Slowest relaxation of a stirred mixture of 4 species

N particles react by
A + C ⇌ A + D, k = 4 forward, 6 back
A + C ⇌ 2B, k = 1 forward, 3 back
B + C ⇌ B + D, k = 2 forward, 3 back
2C ⇌ C + D, k = 4 forward, 6 back
at rates k·nn′/N, or k·n(n − 1)/N for like reactants. Bound the master equation's least nonzero decay rate Δ, over all compositions, as N → ∞.

All bounds are rounded outwards (lower ones down, upper ones up). The percentage width comes from the printed bounds.

Write dp/dt = −Hp/N. Detailed balance holds at A:B:C:D = 1:1:3:2, so H is similar to a sum of positive terms hᵢⱼ, one for each pair of particles. It conserves n(B) + 2n(C) + 2n(D). Two particles: H = [[5,−6,−6], [−4,6,0], [−1,0,6]] on AC,AD,BB; H = [[2,−3], [−2,3]] on BC,BD; H = [[8,−6], [−8,6]] on CC,CD; and H = 0 on any other pair. So a pair term has norm 14.

Upper bounds. The fractions obey a′ = −ac + 3b², b′ = 2ac − 6b², c′ = −5ac + 6ad + 3b² − 2bc + 3bd − 4c² + 6cd, d′ = 4ac − 6ad + 2bc − 3bd + 4c² − 6cd. Near an equilibrium, linear observables are eigenfunctions up to an error of order 1/√N, so each nonzero eigenvalue x of the linearized dynamics is at least Δ. Among the species present, its matrix is minus the Jacobian. For absent species it is instead minus the rate matrix of one such particle in that background, which counts as lost when a reaction leaves two of them. A search for equilibria with low x gave these examples. By composition A:B:C:D,
1:0:0:0 has [[0,0,0,0], [0,0,0,0], [0,0,5,−6], [0,0,−4,6]], x²(x² − 11x + 6) = 0, so Δ ≤ (11 − √97)/2 ≤ 0.575572.
0:0:0:1 has [[6,0,0,0], [0,3,0,0], [0,0,6,0], [0,0,0,0]], x(x − 3)(x − 6)² = 0, so Δ ≤ 3.
0:0:3:2 has [[3,0,0,0], [0,0,0,0], [0,0,12,−18], [0,0,−12,18]]/5, x²(5x − 3)(x − 6) = 0, so Δ ≤ 3/5.
1:6:108:72 has [[108,−36,1,0], [−216,72,−2,0], [108,−36,449,−672], [0,0,−448,672]]/187, x²(34969x² − 243287x + 202272) = 0, so Δ ≤ 0.9654.
1:1:3:2 has [[3,−6,1,0], [−6,12,−2,0], [3,−6,19,−27], [0,0,−18,27]]/7, x²(49x² − 427x + 702) = 0, so Δ ≤ (61 − √913)/14 ≤ 2.199.
1:2:12:8 has [[12,−12,1,0], [−24,24,−2,0], [12,−12,57,−84], [0,0,−56,84]]/23, x²(529x² − 4071x + 5124) = 0, so Δ ≤ 1.586.

Lower bounds. H² sums products of pair terms that coincide (≥ 0), share one particle (T) or are disjoint (R ≥ 0). If T + tR ≥ κH for n particles and some fixed t, averaging over the n-subsets of N particles gives T + tR(n − 3)/(N − 3) ≥ κH(N − 2)/(n − 2). For large N the left side is at most H², so Δ ≥ κ/(n − 2). For n = 3, κ is the least generalized eigenvalue away from the zero mode. On the classes of connected states on which H acts:
AAC,AAD,ABB: H = [[10,−12,−6], [−8,12,0], [−2,0,6]], T = [[98,−132,−30], [−88,120,24], [−10,12,6]], κ² − 11κ + 6 = 0, κ = (11 − √97)/2
ABC,ABD,BBB: H = [[7,−9,−18], [−6,9,0], [−1,0,18]], T = [[56,−63,−252], [−42,60,36], [−14,3,216]], 3κ² − 56κ + 238 = 0, κ = (28 − √70)/3
ACC,ACD,ADD,BBC,BBD: H = [[18,−12,0,−6,0], [−16,17,−12,0,−6], [0,−4,12,0,0], [−2,0,0,10,−6], [0,−1,0,−4,12]], T = [[306,−270,144,−102,108], [−360,336,−216,96,−108], [64,−72,72,0,0], [−34,24,0,74,−102], [24,−18,0,−68,102]], 11κ⁴ − 376κ³ + 3395κ² − 7438κ + 2616 = 0, κ = 0.4334
BCC,BCD,BDD: H = [[12,−9,0], [−12,11,−6], [0,−2,6]], T = [[120,−108,54], [−144,132,−72], [24,−24,18]], (κ − 1)(κ − 12) = 0, κ = 1
CCC,CCD,CDD: H = [[24,−12,0], [−24,20,−12], [0,−8,12]], T = [[528,−360,144], [−720,504,−216], [192,−144,72]], κ² − 28κ + 36 = 0, κ = 14 − 4√10
So Δ ≥ 0.433.
For n = 4, t = 1, κ is the least generalized eigenvalue away from the zero mode. On the worst classes of connected states on which H acts:
AAAC,AAAD,AABB: H = [[15,−18,−6], [−12,18,0], [−3,0,6]], T + R = [[294,−396,−60], [−264,360,48], [−30,36,12]], κ² − 22κ + 24 = 0, κ = 11 − √97
AACC,AACD,AADD,ABBC,ABBD,BBBB: H = [[28,−18,0,−6,0,0], [−24,28,−24,0,−6,0], [0,−8,24,0,0,0], [−4,0,0,15,−12,−36], [0,−2,0,−8,18,0], [0,0,0,−1,0,36]], T + R = [[908,−792,432,−192,180,216], [−1056,1106,−984,168,−210,0], [192,−328,528,0,24,0], [−128,84,0,264,−300,−1440], [80,−70,24,−200,300,144], [4,0,0,−40,6,1080]], κ = 1.515
ACCC,ACCD,ACDD,ADDD,BBCC,BBCD,BBDD: H = [[39,−18,0,0,−6,0,0], [−36,36,−24,0,0,−6,0], [0,−16,29,−18,0,0,−6], [0,0,−4,18,0,0,0], [−3,0,0,0,22,−12,0], [0,−2,0,0,−16,22,−12], [0,0,−1,0,0,−4,18]], T + R = [[1686,−1116,432,0,−300,180,0], [−2232,1890,−1260,432,288,−282,216], [576,−840,960,−648,0,96,−216], [0,64,−144,216,0,0,0], [−150,72,0,0,500,−414,144], [120,−94,48,0,−552,560,−420], [0,24,−36,0,64,−140,276]], κ = 0.9429
BCCC,BCCD,BCDD,BDDD: H = [[30,−15,0,0], [−30,27,−18,0], [0,−12,20,−9], [0,0,−2,9]], T + R = [[984,−672,270,0], [−1344,1080,−648,162], [360,−432,426,−216], [0,24,−48,54]], 5κ³ − 289κ² + 3590κ − 7392 = 0, κ = 2.565
CCCC,CCCD,CCDD,CDDD: H = [[48,−18,0,0], [−48,42,−24,0], [0,−24,32,−18], [0,0,−8,18]], T + R = [[2496,−1368,432,0], [−3648,2616,−1440,432], [1152,−1440,1296,−648], [0,192,−288,216]], (κ − 28)(κ² − 70κ + 216) = 0, κ = 35 − √1009
So Δ ≥ 0.471.

Lower bounds on Δ as n grows. Knabe's version uses only the n-particle gap ε and the pair term's norm, and the other columns are κ/(n − 2):
n | largest matrix | gap ε of H ≥ | Knabe (ε − 14)/(n − 2) | t = 0 | t = 1 | t = 100 | seconds
3 | 5 | 6.737 | none | 0.433 | 0.433 | 0.433 | 0.04
4 | 7 | 7.406 | none | 0.459 | 0.471 | 0.501 | 0.05
5 | 9 | 8 | none | 0.479 | 0.497 | 0.528 | 0.06
7 | 15 | 9.167 | none | 0.507 | 0.528 | 0.555 | 0.1
10 | 26 | 10.9 | none | 0.534 | 0.551 | 0.5733 | 0.2
15 | 51 | 13.78 | none | 0.554 | 0.5685 | 0.575571 | 0.3
25 | 126 | 19.54 | 0.240 | 0.5683 | 0.575571 | 0.575571 | 1

So 0.575571 ≤ Δ ≤ 0.575572, a width of under 0.001% of the upper bound. A worst state (uncertified) at n = 25, t = 100 has mean composition 95:2:2:1%, against 100:0:0:0% for the best equilibrium above.